# Bounds from the two-particle reduced Hamiltonian: 4 electrons in 6 orbitals of [HOCH₂···H···BeH]⁺ with H1 1.10 Å from C and 2.57 Å from Be

The reacting complex [HOCH₂···H···BeH]⁺, with H1 1.10 Å from C and 2.57 Å from Be, in a straight line. Bond lengths in Å: Be–H8 1.28. We keep 4 electrons in 6 localized RHF/6-31G* orbitals, and freeze the other 18. Filled in the mean field: 1 = σ(H1–C), 2 = σ(Be–H8). Empty: 3 = p(Be), 4 = σ*(H1–C), 5 = sp(Be), 6 = σ*(Be–H8).

H = Σ h_pq E_pq + ½ Σ (pq|rs) (E_pq E_rs − δ_qr E_ps), where E_pq = a†_p↑ a_q↑ + a†_p↓ a_q↓. It is defined by these rounded integrals, in units of 10 millihartree, with h_pq = h_qp and (pq|rs) = (qp|rs) = (rs|pq). Any others are zero.
h11 = −182, h22 = −159, h33 = −117, h44 = −91, h55 = −126, h66 = −91, h14 = −5, h15 = 4, h16 = −1, h25 = 2, h26 = 7, h45 = −7, h46 = 4, h56 = −12
(11|11) = 67, (11|22) = 14, (11|33) = 18, (11|44) = 62, (11|55) = 26, (11|66) = 15, (22|22) = 56, (22|33) = 34, (22|44) = 14, (22|55) = 28, (22|66) = 53, (33|33) = 36, (33|44) = 17, (33|55) = 34, (33|66) = 33, (44|44) = 64, (44|55) = 25, (44|66) = 14, (55|55) = 43, (55|66) = 28, (66|66) = 54
(14|14) = 15, (15|15) = 2, (23|23) = 4, (25|25) = 1, (26|26) = 13, (35|35) = 4, (36|36) = 3, (45|45) = 1, (56|56) = 1
(11|12) = −1, (11|14) = 2, (11|15) = −8, (11|25) = 2, (11|26) = 1, (11|45) = −1, (11|56) = −1, (22|14) = 2, (22|15) = 2, (22|25) = −5, (22|26) = −9, (22|45) = −1, (22|46) = 1, (22|56) = 1, (33|14) = 2, (33|15) = 2, (33|26) = 3, (33|45) = −1, (44|12) = −1, (44|14) = −1, (44|15) = −8, (44|25) = 1, (44|26) = 1, (44|45) = −1, (44|56) = −1, (55|14) = 4, (55|15) = 3, (55|25) = 2, (55|26) = 3, (55|45) = −1, (55|56) = −2, (66|14) = 2, (66|15) = 2, (66|25) = −4, (66|26) = −13, (66|45) = −1, (66|46) = 1, (66|56) = 1
(13|35) = 1, (14|45) = −3, (23|35) = 2, (23|36) = 3, (25|26) = 2, (26|56) = −1, (35|36) = 2

Proved bounds are rounded outwards, and the gaps between them come from the printed numbers. Means, estimates and other approximate numbers below are rounded one at a time, so a list of them can miss its exact total in the last digit, and one that shows as zero may just be small. The bounds and gains that are used to compare choices come from unrounded coefficients, so a proof with rounded ones can differ from them. Choices that are combined are tuned again together, so their gains do not simply add.

The aim is to bound the lowest energy E of 4 electrons from below, with a proof that diagonalizes only a two-particle matrix.

## A trial state

H is small enough to diagonalize numerically, so we use the ground state and its energy to choose a short trial state, allowing up to nine configurations and 36 determinants in all. For an upper bound, mix these configurations, where |2000↑↓⟩ means a†_1↑ a†_1↓ a†_5↑ a†_6↓ acting on the vacuum, and so on:
φ1 = |220000⟩
φ2 = |020200⟩
φ3 = |200002⟩
φ4 = |2000↑↓⟩ − |2000↓↑⟩
φ5 = |202000⟩
The determinant |220000⟩ has the energy −2·182 − 2·159 + 67 + 56 + 4·14 = −503. By the Slater–Condon rules, the lower triangle of ⟨φi|H + 503|φj⟩ is
φ1: 0
φ2: 15, 179
φ3: 13, 0, 138
φ4: 4, 0, −26, 196
φ5: 4, 0, 3, 4, 80
Take ψ = 50 φ1 − 4 φ2 − 5 φ3 − 2 φ4 − 2 φ5. Then ⟨ψ|H + 503|ψ⟩ = −7110 and ⟨ψ|ψ⟩ = 2553, so E ≤ −503 − 7110/2553 ≤ −505.78.

## Putting every pair in the lowest pair state

Each of N particles belongs to N − 1 pairs, so H is the sum over all pairs of M/(N − 1), where M = h(1) + h(2) + (N − 1) v(1, 2) is Coleman's reduced Hamiltonian for two particles, and v is the repulsion. If M's lowest eigenvalue is m, then M − m is a sum of projectors on pair states, each of which contributes the square of an operator that removes a pair. There are N(N − 1)/2 pairs, so E ≥ N m/2.

Write s12 for the singlet pair state of orbitals 1 and 2, t12 for their triplets, and so on. The diagonal of M is 2 h_pp + (N − 1)(pp|pp) for s_pp, and h_pp + h_qq + (N − 1)((pp|qq) ± (pq|pq)) for s_pq and t_pq. All eigenvalues below include the off-diagonal elements too, and were bounded in exact arithmetic.

With N = 4 electrons, the diagonal is
s11 −163, s12 −299, s13 −245, s14 −42, s15 −224, s16 −228, s22 −150, s23 −162, s24 −208, s25 −198, s26 −52, s33 −126, s34 −157, s35 −129, s36 −100, s44 10, s45 −139, s46 −140, s55 −123, s56 −130, s66 −20
t12 −299, t13 −245, t14 −132, t15 −236, t16 −228, t23 −186, t24 −208, t25 −204, t26 −130, t34 −157, t35 −153, t36 −118, t45 −145, t46 −140, t56 −136
Its lowest singlet and triplet eigenvalues are at least −302.87 and −303.05, so E ≥ −2·303.05 = −606.1.

The same can be done with the 8 holes. The completely filled state has the energy 360. Holes repel each other as electrons do, and their one-particle matrix is minus the Fock matrix of that state, h′_pq = −h_pq − Σ_r (2 (pq|rr) − (pr|rq)):
h′11 = −138, h′22 = −165, h′33 = −180, h′44 = −221, h′55 = −190, h′66 = −232, h′12 = 3, h′14 = −16, h′15 = 3, h′16 = 1, h′25 = 4, h′26 = 2, h′45 = 17, h′46 = −7, h′56 = 19

With N = 8 holes, the diagonal is
s11 193, s12 −205, s13 −192, s14 180, s15 −132, s16 −265, s22 62, s23 −79, s24 −288, s25 −152, s26 65, s33 −108, s34 −282, s35 −104, s36 −160, s44 6, s45 −229, s46 −355, s55 −79, s56 −219, s66 −86
t12 −205, t13 −192, t14 −30, t15 −160, t16 −265, t23 −135, t24 −288, t25 −166, t26 −117, t34 −282, t35 −160, t36 −202, t45 −243, t46 −355, t56 −233
Its lowest singlet and triplet eigenvalues are at least −358.54 and −358.09, so E ≥ 360 − 4·358.54 = −1074.16.

Electrons do better, so go on with electrons. The bound is still about 100.3 below the upper bound.

## Limits on how the pairs can be distributed

From now on let s12 and t12 also stand for the mean numbers of electron pairs in those states, and n1 for the mean number of electrons in orbital 1. Counting pairs gives 3 n1 = 2 s11 + Σ_q (s1q + t1q), over q ≠ 1. The bound lets all 6 pairs sit in one state, which fermions can't do. None of these quantities can be negative:
- 3 − Σ s, summed over all singlet states, which is half the excess of the total spin squared over its least value.
- 1 − n_p + s_pp, 2 − n_p − n_q + 2 s_pq and 6 − 3 n_p − 3 n_q + 2 t_pq, from squaring the operators that add a pair of electrons (the Q condition).
- n_p − 2 s_pp, n_p + s_pq − t_pq and 3 n_p − 3 s_pq − t_pq, from squaring the operators that flip a spin in p, or move a particle from p to q without or with a spin matrix (the G condition).
Subtracting any positive multiples of them from H only lowers it, and changes only the diagonal of M and a constant. Subtracting x s_pq or x t_pq lowers that element by 3x, and subtracting x n_p lowers each element by x for each of its particles in p.

Optimizing all 103 quantities together shows that they could raise the bound to about −534.82 (computed, not proved), and we look for a short proof that comes close to that. We add a few quantities at a time, and stop when the rest would close little of the gap to the upper bound.

## Round 1

The bound so far would be reached by about these numbers of pairs, after sharing out any under 0.1 among the rest:
t12 = 5.7, t15 = 0.14, t16 = 0.16
They imply n ≈ (2.00, 1.90, 0.00, 0.00, 0.05, 0.05), against (1.99, 1.97, 0.00, 0.01, 0.00, 0.02) in ψ. By itself a quantity can help only if it is negative for these numbers, and it can be used most heavily if it is nearly zero in ψ. Each table has a selection of the quantities not yet subtracted. Of those that are clearly negative, it has up to seven that are most negative compared with their effect on M, and any with Σ s. Of those that are clearly positive, it has the one that is smallest in ψ. The last column is what each quantity would add alone, with the best multiples (computed, not proved).

| quantity | for these numbers | in ψ | gain |
| --- | --- | --- | --- |
| 3 − Σ s | 3.00 | 0.00 | 0.0 |
| 1 − n1 + s11 | −1.00 | 0.01 | 56.7 |
| 1 − n2 + s22 | −0.90 | 0.01 | 32.3 |
| 2 − n1 − n2 + 2 s12 | −1.90 | 0.00 | 0.1 |
| n1 + s12 − t12 | −3.70 | 0.03 | 0.1 |
| n2 + s12 − t12 | −3.80 | 0.01 | 0.1 |
| n5 + s15 − t15 | −0.09 | 0.00 | 0.1 |
| n6 + s16 − t16 | −0.11 | 0.00 | 0.1 |

Optimizing these together, and leaving out those that add little, leads us to subtract
1.4(3 − Σ s) + 44.9(1 − n1 + s11) + 31.2(1 − n2 + s22)

This leaves the constant 80.3 to pay, and the diagonal of M becomes
s11 −203.7, s12 −218.7, s13 −195.9, s14 7.1, s15 −174.9, s16 −178.9, s22 −177, s23 −126.6, s24 −172.6, s25 −162.6, s26 −16.6, s33 −121.8, s34 −152.8, s35 −124.8, s36 −95.8, s44 14.2, s45 −134.8, s46 −135.8, s55 −118.8, s56 −125.8, s66 −15.8
t12 −222.9, t13 −200.1, t14 −87.1, t15 −191.1, t16 −183.1, t23 −154.8, t24 −176.8, t25 −172.8, t26 −98.8, t34 −157, t35 −153, t36 −118, t45 −145, t46 −140, t56 −136
Its lowest singlet and triplet eigenvalues are at least −231.04 and −231.04, so E ≥ −2·231.04 − 80.3 = −542.38.

## Round 2

The bound so far would be reached by about these numbers of pairs, after sharing out any under 0.1 among the rest:
s11 = 1.38, s12 = 0.53, s15 = 0.78, s16 = 0.21, t12 = 2.44, t15 = 0.28, t16 = 0.27, t25 = 0.11
They imply n ≈ (2.42, 1.03, 0.00, 0.00, 0.39, 0.16).

| quantity | for these numbers | in ψ | gain |
| --- | --- | --- | --- |
| n2 − 2 s22 | 1.03 | 0.00 | 0.0 |
| n2 + s12 − t12 | −0.88 | 0.01 | 1.7 |
| 3 n2 − 3 s12 − t12 | −0.95 | 0.04 | 1.1 |
| 6 − 3 n1 − 3 n3 + 2 t13 | −1.27 | 0.04 | 2.4 |
| 6 − 3 n1 − 3 n4 + 2 t14 | −1.27 | 0.00 | 2.9 |
| 6 − 3 n1 − 3 n5 + 2 t15 | −1.88 | 0.04 | 7.1 |
| 3 n5 − 3 s15 − t15 | −1.45 | 0.00 | 2.8 |
| 6 − 3 n1 − 3 n6 + 2 t16 | −1.21 | 0.04 | 2.2 |

Optimizing these together with the ones subtracted earlier, and leaving out those that add little, leads us to subtract, in all,
0.4(3 − Σ s) + 58.7(1 − n1 + s11) + 26(1 − n2 + s22) + 6.2(6 − 3 n1 − 3 n5 + 2 t15)

This leaves the constant 123.1 to pay, and the diagonal of M becomes
s11 −183.3, s12 −194.5, s13 −166.5, s14 36.5, s15 −126.9, s16 −149.5, s22 −174.8, s23 −134.8, s24 −180.8, s25 −152.2, s26 −24.8, s33 −124.8, s34 −155.8, s35 −109.2, s36 −98.8, s44 11.2, s45 −119.2, s46 −138.8, s55 −84.6, s56 −110.2, s66 −18.8
t12 −195.7, t13 −167.7, t14 −54.7, t15 −177.3, t16 −150.7, t23 −160, t24 −182, t25 −159.4, t26 −104, t34 −157, t35 −134.4, t36 −118, t45 −126.4, t46 −140, t56 −117.4
Its lowest singlet and triplet eigenvalues are at least −206.08 and −206.09, so E ≥ −2·206.09 − 123.1 = −535.28.

## Where the slack is

As we saw, all the quantities together give about −534.82. They only change the diagonal of M. The full D, Q and G conditions, whose squares also mix different orbitals, would give about −506.01 with the same limit on the spin (both computed, not proved).

The lower bound is at most 29.50 below the upper bound. Evaluating each nonnegative part in ψ shows where that slack lies.

| part | slack |
| --- | --- |
| 0.4(3 − Σ s) | 0.00 |
| 58.7(1 − n1 + s11) | 0.37 |
| 26(1 − n2 + s22) | 0.38 |
| 6.2(6 − 3 n1 − 3 n5 + 2 t15) | 0.23 |
| the pairs above the lowest eigenvalue of M | 28.52 |

## Result

So −535.28 ≤ E ≤ −505.78 is proved for this Hamiltonian. The window is 29.50 wide (about 295 millihartree). Diagonalizing in floating point gives E ≈ −505.97, which isn't part of the proof.

# The same method for 4 electrons in 6 orbitals of [HOCH₂···H···BeH]⁺ with H1 1.14 Å from C and 1.98 Å from Be

The reacting complex [HOCH₂···H···BeH]⁺, with H1 1.14 Å from C and 1.98 Å from Be, in a straight line. Bond lengths in Å: Be–H8 1.28. We keep 4 electrons in 6 localized RHF/6-31G* orbitals, and freeze the other 18. Filled in the mean field: 1 = σ(H1–C), 2 = σ(Be–H8). Empty: 3 = p(Be), 4 = σ*(H1–C), 5 = sp(Be), 6 = σ*(Be–H8). Only the repulsion integrals that round to at least 20 millihartree in size are kept, and the mean field of the others is included in h.

H = Σ h_pq E_pq + ½ Σ (pq|rs) (E_pq E_rs − δ_qr E_ps), where E_pq = a†_p↑ a_q↑ + a†_p↓ a_q↓. It is defined by these rounded integrals, in units of 10 millihartree, with h_pq = h_qp and (pq|rs) = (qp|rs) = (rs|pq). Any others are zero.
h11 = −189, h22 = −164, h33 = −124, h44 = −97, h55 = −133, h66 = −94, h12 = −1, h14 = −8, h15 = 5, h26 = 6, h45 = −15, h46 = 7, h56 = −11
(11|11) = 64, (11|22) = 17, (11|33) = 22, (11|44) = 61, (11|55) = 35, (11|66) = 18, (22|22) = 56, (22|33) = 34, (22|44) = 16, (22|55) = 28, (22|66) = 53, (33|33) = 37, (33|44) = 20, (33|55) = 34, (33|66) = 33, (44|44) = 65, (44|55) = 31, (44|66) = 16, (55|55) = 43, (55|66) = 28, (66|66) = 55
(14|14) = 15, (15|15) = 6, (23|23) = 4, (26|26) = 13, (35|35) = 4, (36|36) = 3, (45|45) = 2
(11|14) = 4, (11|15) = −11, (11|25) = 2, (11|26) = 2, (11|45) = −3, (11|56) = −2, (22|14) = 2, (22|15) = 3, (22|25) = −5, (22|26) = −9, (33|14) = 3, (33|15) = 4, (33|26) = 3, (44|15) = −11, (44|25) = 2, (44|56) = −2, (55|14) = 6, (55|15) = 3, (55|25) = 2, (55|26) = 3, (55|45) = −2, (55|56) = −2, (66|14) = 2, (66|15) = 3, (66|25) = −3, (66|26) = −12
(14|45) = −5, (23|35) = 2, (23|36) = 3, (25|26) = 2, (35|36) = 2

The aim is to bound the lowest energy E of 4 electrons from below, with a proof that diagonalizes only a two-particle matrix.

## A trial state

H is small enough to diagonalize numerically, so we use the ground state and its energy to choose a short trial state, allowing up to nine configurations and 36 determinants in all. For an upper bound, mix these configurations, where |2000↑↓⟩ means a†_1↑ a†_1↓ a†_5↑ a†_6↓ acting on the vacuum, and so on:
φ1 = |220000⟩
φ2 = |020200⟩
φ3 = |200002⟩
φ4 = |020020⟩
φ5 = |2000↑↓⟩ − |2000↓↑⟩
φ6 = |202000⟩
φ7 = |2↑00↓0⟩ − |2↓00↑0⟩
The determinant |220000⟩ has the energy −2·189 − 2·164 + 64 + 56 + 4·17 = −518. By the Slater–Condon rules, the lower triangle of ⟨φi|H + 518|φj⟩ is
φ1: 0
φ2: 15, 181
φ3: 13, 0, 143
φ4: 6, 2, 0, 135
φ5: 4, 0, −30, 0, 210
φ6: 4, 0, 3, 0, 4, 81
φ7: −2, 0, 0, 0, 26, 4, 66
Take ψ = 50 φ1 − 4 φ2 − 5 φ3 − 2 φ4 − 2 φ5 − 2 φ6 + 2 φ7. Then ⟨ψ|H + 518|ψ⟩ = −7977 and ⟨ψ|ψ⟩ = 2565, so E ≤ −518 − 7977/2565 ≤ −521.10.

## Putting every pair in the lowest pair state

All eigenvalues below include the off-diagonal elements too, and were bounded in exact arithmetic.

With N = 4 electrons, the diagonal is
s11 −186, s12 −302, s13 −247, s14 −58, s15 −199, s16 −229, s22 −160, s23 −174, s24 −213, s25 −213, s26 −60, s33 −137, s34 −161, s35 −143, s36 −110, s44 1, s45 −131, s46 −143, s55 −137, s56 −143, s66 −23
t12 −302, t13 −247, t14 −148, t15 −235, t16 −229, t23 −198, t24 −213, t25 −213, t26 −138, t34 −161, t35 −167, t36 −128, t45 −143, t46 −143, t56 −143
Its lowest singlet and triplet eigenvalues are at least −307.03 and −307.19, so E ≥ −2·307.19 = −614.38.

The same can be done with the 8 holes. The completely filled state has the energy 408. Holes repel each other as electrons do, and their one-particle matrix is minus the Fock matrix of that state, h′_pq = −h_pq − Σ_r (2 (pq|rr) − (pr|rq)):
h′11 = −160, h′22 = −171, h′33 = −188, h′44 = −239, h′55 = −210, h′66 = −241, h′12 = 1, h′14 = −22, h′25 = 3, h′26 = 2, h′45 = 23, h′46 = −7, h′56 = 25

With N = 8 holes, the diagonal is
s11 128, s12 −212, s13 −194, s14 133, s15 −83, s16 −275, s22 50, s23 −93, s24 −298, s25 −185, s26 50, s33 −117, s34 −287, s35 −132, s36 −177, s44 −23, s45 −218, s46 −368, s55 −119, s56 −255, s66 −97
t12 −212, t13 −194, t14 −77, t15 −167, t16 −275, t23 −149, t24 −298, t25 −185, t26 −132, t34 −287, t35 −188, t36 −219, t45 −246, t46 −368, t56 −255
Its lowest singlet and triplet eigenvalues are at least −376.85 and −374.93, so E ≥ 408 − 4·376.85 = −1099.4.

Electrons do better, so go on with electrons. The bound is still about 93.3 below the upper bound.

## Limits on how the pairs can be distributed

From now on let s12 and t12 also stand for the mean numbers of electron pairs in those states, and n1 for the mean number of electrons in orbital 1. Counting pairs gives 3 n1 = 2 s11 + Σ_q (s1q + t1q), over q ≠ 1. None of these quantities can be negative:
- 3 − Σ s, summed over all singlet states, which is half the excess of the total spin squared over its least value.
- 1 − n_p + s_pp, 2 − n_p − n_q + 2 s_pq and 6 − 3 n_p − 3 n_q + 2 t_pq, from squaring the operators that add a pair of electrons (the Q condition).
- n_p − 2 s_pp, n_p + s_pq − t_pq and 3 n_p − 3 s_pq − t_pq, from squaring the operators that flip a spin in p, or move a particle from p to q without or with a spin matrix (the G condition).
Subtracting x s_pq or x t_pq lowers that element by 3x, and subtracting x n_p lowers each element by x for each of its particles in p.

Optimizing all 103 quantities together shows that they could raise the bound to about −557.39 (computed, not proved), and we look for a short proof that comes close to that.

## Round 1

The bound so far would be reached by about these numbers of pairs, after sharing out any under 0.1 among the rest:
t12 = 5.67, t16 = 0.19, t25 = 0.14
They imply n ≈ (1.95, 1.94, 0.00, 0.00, 0.05, 0.06), against (1.98, 1.97, 0.00, 0.01, 0.01, 0.02) in ψ. The last column is what each quantity would add alone, with the best multiples (computed, not proved).

| quantity | for these numbers | in ψ | gain |
| --- | --- | --- | --- |
| 3 − Σ s | 3.00 | 0.00 | 0.0 |
| 1 − n1 + s11 | −0.95 | 0.01 | 38.5 |
| 1 − n2 + s22 | −0.94 | 0.01 | 33.0 |
| 2 − n1 − n2 + 2 s12 | −1.89 | 0.00 | 0.1 |
| n1 + s12 − t12 | −3.72 | 0.03 | 0.1 |
| n2 + s12 − t12 | −3.73 | 0.02 | 0.1 |
| n6 + s16 − t16 | −0.13 | 0.00 | 0.1 |
| n5 + s25 − t25 | −0.09 | 0.01 | 0.1 |

Optimizing these together, and leaving out those that add little, leads us to subtract
2(3 − Σ s) + 28.9(1 − n1 + s11) + 35.7(1 − n2 + s22)

This leaves the constant 70.6 to pay, and the diagonal of M becomes
s11 −208.9, s12 −231.4, s13 −212.1, s14 −23.1, s15 −164.1, s16 −194.1, s22 −189.7, s23 −132.3, s24 −171.3, s25 −171.3, s26 −18.3, s33 −131, s34 −155, s35 −137, s36 −104, s44 7, s45 −125, s46 −137, s55 −131, s56 −137, s66 −17
t12 −237.4, t13 −218.1, t14 −119.1, t15 −206.1, t16 −200.1, t23 −162.3, t24 −177.3, t25 −177.3, t26 −102.3, t34 −161, t35 −167, t36 −128, t45 −143, t46 −143, t56 −143
Its lowest singlet and triplet eigenvalues are at least −247.34 and −247.35, so E ≥ −2·247.35 − 70.6 = −565.3.

## Round 2

The bound so far would be reached by about these numbers of pairs, after sharing out any under 0.1 among the rest:
s11 = 1.3, s12 = 0.61, s15 = 0.61, s16 = 0.23, s55 = 0.17, t12 = 2.32, t15 = 0.27, t16 = 0.37, t25 = 0.12
They imply n ≈ (2.34, 1.02, 0.00, 0.00, 0.45, 0.20).

| quantity | for these numbers | in ψ | gain |
| --- | --- | --- | --- |
| 6 − 3 n1 − 3 n2 + 2 t12 | 0.58 | 0.00 | 0.0 |
| n2 + s12 − t12 | −0.69 | 0.02 | 1.2 |
| 3 n2 − 3 s12 − t12 | −1.10 | 0.05 | 1.6 |
| 6 − 3 n1 − 3 n3 + 2 t13 | −1.01 | 0.05 | 1.7 |
| 6 − 3 n1 − 3 n4 + 2 t14 | −1.01 | 0.01 | 2.1 |
| 6 − 3 n1 − 3 n5 + 2 t15 | −1.81 | 0.04 | 7.7 |
| 3 n5 − 3 s15 − t15 | −0.76 | 0.01 | 0.8 |
| 6 − 3 n1 − 3 n6 + 2 t16 | −0.87 | 0.05 | 1.3 |

Optimizing these together with the ones subtracted earlier, and leaving out those that add little, leads us to subtract, in all,
1.4(3 − Σ s) + 47(1 − n1 + s11) + 27.1(1 − n2 + s22) + 7.2(6 − 3 n1 − 3 n5 + 2 t15)

This leaves the constant 121.5 to pay, and the diagonal of M becomes
s11 −185.6, s12 −202.1, s13 −174.2, s14 14.8, s15 −104.6, s16 −156.2, s22 −182.9, s23 −142.7, s24 −181.7, s25 −160.1, s26 −28.7, s33 −132.8, s34 −156.8, s35 −117.2, s36 −105.8, s44 5.2, s45 −105.2, s46 −138.8, s55 −89.6, s56 −117.2, s66 −18.8
t12 −206.3, t13 −178.4, t14 −79.4, t15 −188, t16 −160.4, t23 −170.9, t24 −185.9, t25 −164.3, t26 −110.9, t34 −161, t35 −145.4, t36 −128, t45 −121.4, t46 −143, t56 −121.4
Its lowest singlet and triplet eigenvalues are at least −218.07 and −218.05, so E ≥ −2·218.07 − 121.5 = −557.64.

## Where the slack is

As we saw, all the quantities together give about −557.39. They only change the diagonal of M. The full D, Q and G conditions, whose squares also mix different orbitals, would give about −521.34 with the same limit on the spin (both computed, not proved).

The lower bound is at most 36.54 below the upper bound.

| part | slack |
| --- | --- |
| 1.4(3 − Σ s) | 0.00 |
| 47(1 − n1 + s11) | 0.37 |
| 27.1(1 − n2 + s22) | 0.39 |
| 7.2(6 − 3 n1 − 3 n5 + 2 t15) | 0.27 |
| the pairs above the lowest eigenvalue of M | 35.50 |
| rounding of the total and of the rows above | 0.01 |

## Result

So −557.64 ≤ E ≤ −521.10 is proved for this Hamiltonian. The window is 36.54 wide (about 365 millihartree). Diagonalizing in floating point gives E ≈ −521.28, which isn't part of the proof.

# The same method for 4 electrons in 6 orbitals of [HOCH₂···H···BeH]⁺ with H1 1.80 Å from C and 1.32 Å from Be

The reacting complex [HOCH₂···H···BeH]⁺, with H1 1.80 Å from C and 1.32 Å from Be, in a straight line. Bond lengths in Å: Be–H8 1.28. We keep 4 electrons in 6 localized RHF/6-31G* orbitals, and freeze the other 18. Filled in the mean field: 1 = σ(C–H1–Be), 2 = σ(Be–H8). Empty: 3 = p(Be), 4 = p(C), 5 = σ*(H1–Be), 6 = σ*(Be–H8). Only the repulsion integrals that round to at least 20 millihartree in size are kept, and the mean field of the others is included in h.

H = Σ h_pq E_pq + ½ Σ (pq|rs) (E_pq E_rs − δ_qr E_ps), where E_pq = a†_p↑ a_q↑ + a†_p↓ a_q↓. It is defined by these rounded integrals, in units of 10 millihartree, with h_pq = h_qp and (pq|rs) = (qp|rs) = (rs|pq). Any others are zero.
h11 = −178, h22 = −167, h33 = −129, h44 = −100, h55 = −109, h66 = −91, h12 = −2, h14 = 15, h15 = −4, h24 = −2, h25 = 1, h26 = 5, h45 = −8, h46 = −2, h56 = 15
(11|11) = 55, (11|22) = 23, (11|33) = 30, (11|44) = 36, (11|55) = 48, (11|66) = 24, (22|22) = 57, (22|33) = 33, (22|44) = 14, (22|55) = 27, (22|66) = 54, (33|33) = 37, (33|44) = 18, (33|55) = 33, (33|66) = 33, (44|44) = 57, (44|55) = 28, (44|66) = 15, (55|55) = 47, (55|66) = 28, (66|66) = 55
(13|13) = 2, (14|14) = 7, (15|15) = 10, (23|23) = 3, (26|26) = 13, (35|35) = 4, (36|36) = 3, (45|45) = 2
(11|14) = −8, (11|15) = 10, (11|25) = −2, (11|26) = 3, (11|45) = −5, (11|56) = 4, (22|14) = −3, (22|15) = −3, (22|24) = 2, (22|25) = 4, (22|26) = −10, (33|14) = −5, (33|15) = −3, (33|26) = 3, (44|14) = 7, (44|15) = 7, (44|24) = −2, (44|56) = 2, (55|14) = −9, (55|15) = 7, (55|25) = −2, (55|26) = 3, (55|45) = −4, (55|56) = 3, (66|14) = −4, (66|15) = −3, (66|25) = 3, (66|26) = −12
(13|35) = −2, (14|15) = −2, (14|45) = 2, (15|45) = −4, (23|35) = −2, (23|36) = 3, (25|26) = −2, (35|36) = −2

The aim is to bound the lowest energy E of 4 electrons from below, with a proof that diagonalizes only a two-particle matrix.

## A trial state

H is small enough to diagonalize numerically, so we use the ground state and its energy to choose a short trial state, allowing up to nine configurations and 36 determinants in all. For an upper bound, mix these configurations, where |2000↑↓⟩ means a†_1↑ a†_1↓ a†_5↑ a†_6↓ acting on the vacuum, and so on:
φ1 = |220000⟩
φ2 = |200002⟩
φ3 = |020020⟩
φ4 = |020200⟩
φ5 = |2000↑↓⟩ − |2000↓↑⟩
φ6 = |202000⟩
The determinant |220000⟩ has the energy −2·178 − 2·167 + 55 + 57 + 4·23 = −486. By the Slater–Condon rules, the lower triangle of ⟨φi|H + 486|φj⟩ is
φ1: 0
φ2: 13, 154
φ3: 10, 0, 146
φ4: 7, 0, 2, 122
φ5: −4, 46, 0, 0, 294
φ6: 3, 3, 0, 0, −4, 80
Take ψ = 50 φ1 − 5 φ2 − 3 φ3 − 3 φ4 + φ5 − 2 φ6. Then ⟨ψ|H + 486|ψ⟩ = −6072 and ⟨ψ|ψ⟩ = 2549, so E ≤ −486 − 6072/2549 ≤ −488.38.

## Putting every pair in the lowest pair state

All eigenvalues below include the off-diagonal elements too, and were bounded in exact arithmetic.

With N = 4 electrons, the diagonal is
s11 −191, s12 −276, s13 −211, s14 −149, s15 −113, s16 −197, s22 −163, s23 −188, s24 −225, s25 −195, s26 −57, s33 −147, s34 −175, s35 −127, s36 −112, s44 −29, s45 −119, s46 −146, s55 −77, s56 −116, s66 −17
t12 −276, t13 −223, t14 −191, t15 −173, t16 −197, t23 −206, t24 −225, t25 −195, t26 −135, t34 −175, t35 −151, t36 −130, t45 −131, t46 −146, t56 −116
Its lowest singlet and triplet eigenvalues are at least −281.58 and −281.84, so E ≥ −2·281.84 = −563.68.

The same can be done with the 8 holes. The completely filled state has the energy 448. Holes repel each other as electrons do, and their one-particle matrix is minus the Fock matrix of that state, h′_pq = −h_pq − Σ_r (2 (pq|rr) − (pr|rq)):
h′11 = −180, h′22 = −176, h′33 = −190, h′44 = −170, h′55 = −250, h′66 = −256, h′12 = 2, h′14 = 24, h′15 = −9, h′24 = 2, h′25 = −7, h′26 = 2, h′45 = 20, h′46 = 2, h′56 = −34

With N = 8 holes, the diagonal is
s11 25, s12 −195, s13 −146, s14 −49, s15 −24, s16 −268, s22 47, s23 −114, s24 −248, s25 −237, s26 37, s33 −121, s34 −234, s35 −181, s36 −194, s44 59, s45 −210, s46 −321, s55 −171, s56 −310, s66 −127
t12 −195, t13 −174, t14 −147, t15 −164, t16 −268, t23 −156, t24 −248, t25 −237, t26 −145, t34 −234, t35 −237, t36 −236, t45 −238, t46 −321, t56 −310
Its lowest singlet and triplet eigenvalues are at least −352.13 and −345.19, so E ≥ 448 − 4·352.13 = −960.52.

Electrons do better, so go on with electrons. The bound is still about 75.3 below the upper bound.

## Limits on how the pairs can be distributed

From now on let s12 and t12 also stand for the mean numbers of electron pairs in those states, and n1 for the mean number of electrons in orbital 1. Counting pairs gives 3 n1 = 2 s11 + Σ_q (s1q + t1q), over q ≠ 1. None of these quantities can be negative:
- 3 − Σ s, summed over all singlet states, which is half the excess of the total spin squared over its least value.
- 1 − n_p + s_pp, 2 − n_p − n_q + 2 s_pq and 6 − 3 n_p − 3 n_q + 2 t_pq, from squaring the operators that add a pair of electrons (the Q condition).
- n_p − 2 s_pp, n_p + s_pq − t_pq and 3 n_p − 3 s_pq − t_pq, from squaring the operators that flip a spin in p, or move a particle from p to q without or with a spin matrix (the G condition).
Subtracting x s_pq or x t_pq lowers that element by 3x, and subtracting x n_p lowers each element by x for each of its particles in p.

Optimizing all 103 quantities together shows that they could raise the bound to about −513.80 (computed, not proved), and we look for a short proof that comes close to that.

## Round 1

The bound so far would be reached by about these numbers of pairs, after sharing out any under 0.1 among the rest:
t12 = 5.65, t16 = 0.22, t25 = 0.13
They imply n ≈ (1.96, 1.93, 0.00, 0.00, 0.04, 0.07), against (1.99, 1.98, 0.00, 0.01, 0.01, 0.02) in ψ. The last column is what each quantity would add alone, with the best multiples (computed, not proved).

| quantity | for these numbers | in ψ | gain |
| --- | --- | --- | --- |
| 3 − Σ s | 3.00 | 0.00 | 0.0 |
| 1 − n1 + s11 | −0.96 | 0.01 | 34.2 |
| 1 − n2 + s22 | −0.93 | 0.01 | 37.8 |
| 2 − n1 − n2 + 2 s12 | −1.88 | 0.00 | 0.1 |
| n1 + s12 − t12 | −3.69 | 0.02 | 0.2 |
| n2 + s12 − t12 | −3.72 | 0.01 | 0.2 |
| n6 + s16 − t16 | −0.15 | 0.00 | 0.2 |
| n5 + s25 − t25 | −0.09 | 0.00 | 0.1 |

Optimizing these together, and leaving out those that add little, leads us to subtract
17.6(1 − n1 + s11) + 38.9(1 − n2 + s22)

This leaves the constant 56.5 to pay, and the diagonal of M becomes
s11 −208.6, s12 −219.5, s13 −193.4, s14 −131.4, s15 −95.4, s16 −179.4, s22 −201.9, s23 −149.1, s24 −186.1, s25 −156.1, s26 −18.1, s33 −147, s34 −175, s35 −127, s36 −112, s44 −29, s45 −119, s46 −146, s55 −77, s56 −116, s66 −17
t12 −219.5, t13 −205.4, t14 −173.4, t15 −155.4, t16 −179.4, t23 −167.1, t24 −186.1, t25 −156.1, t26 −96.1, t34 −175, t35 −151, t36 −130, t45 −131, t46 −146, t56 −116
Its lowest singlet and triplet eigenvalues are at least −229.79 and −229.76, so E ≥ −2·229.79 − 56.5 = −516.08.

## Where the slack is

As we saw, all the quantities together give about −513.80. They only change the diagonal of M. The full D, Q and G conditions, whose squares also mix different orbitals, would give about −488.66 with the same limit on the spin (both computed, not proved).

The lower bound is at most 27.70 below the upper bound.

| part | slack |
| --- | --- |
| 17.6(1 − n1 + s11) | 0.12 |
| 38.9(1 − n2 + s22) | 0.47 |
| the pairs above the lowest eigenvalue of M | 27.10 |
| rounding of the total and of the rows above | 0.01 |

## Result

So −516.08 ≤ E ≤ −488.38 is proved for this Hamiltonian. The window is 27.70 wide (about 277 millihartree). Diagonalizing in floating point gives E ≈ −488.61, which isn't part of the proof.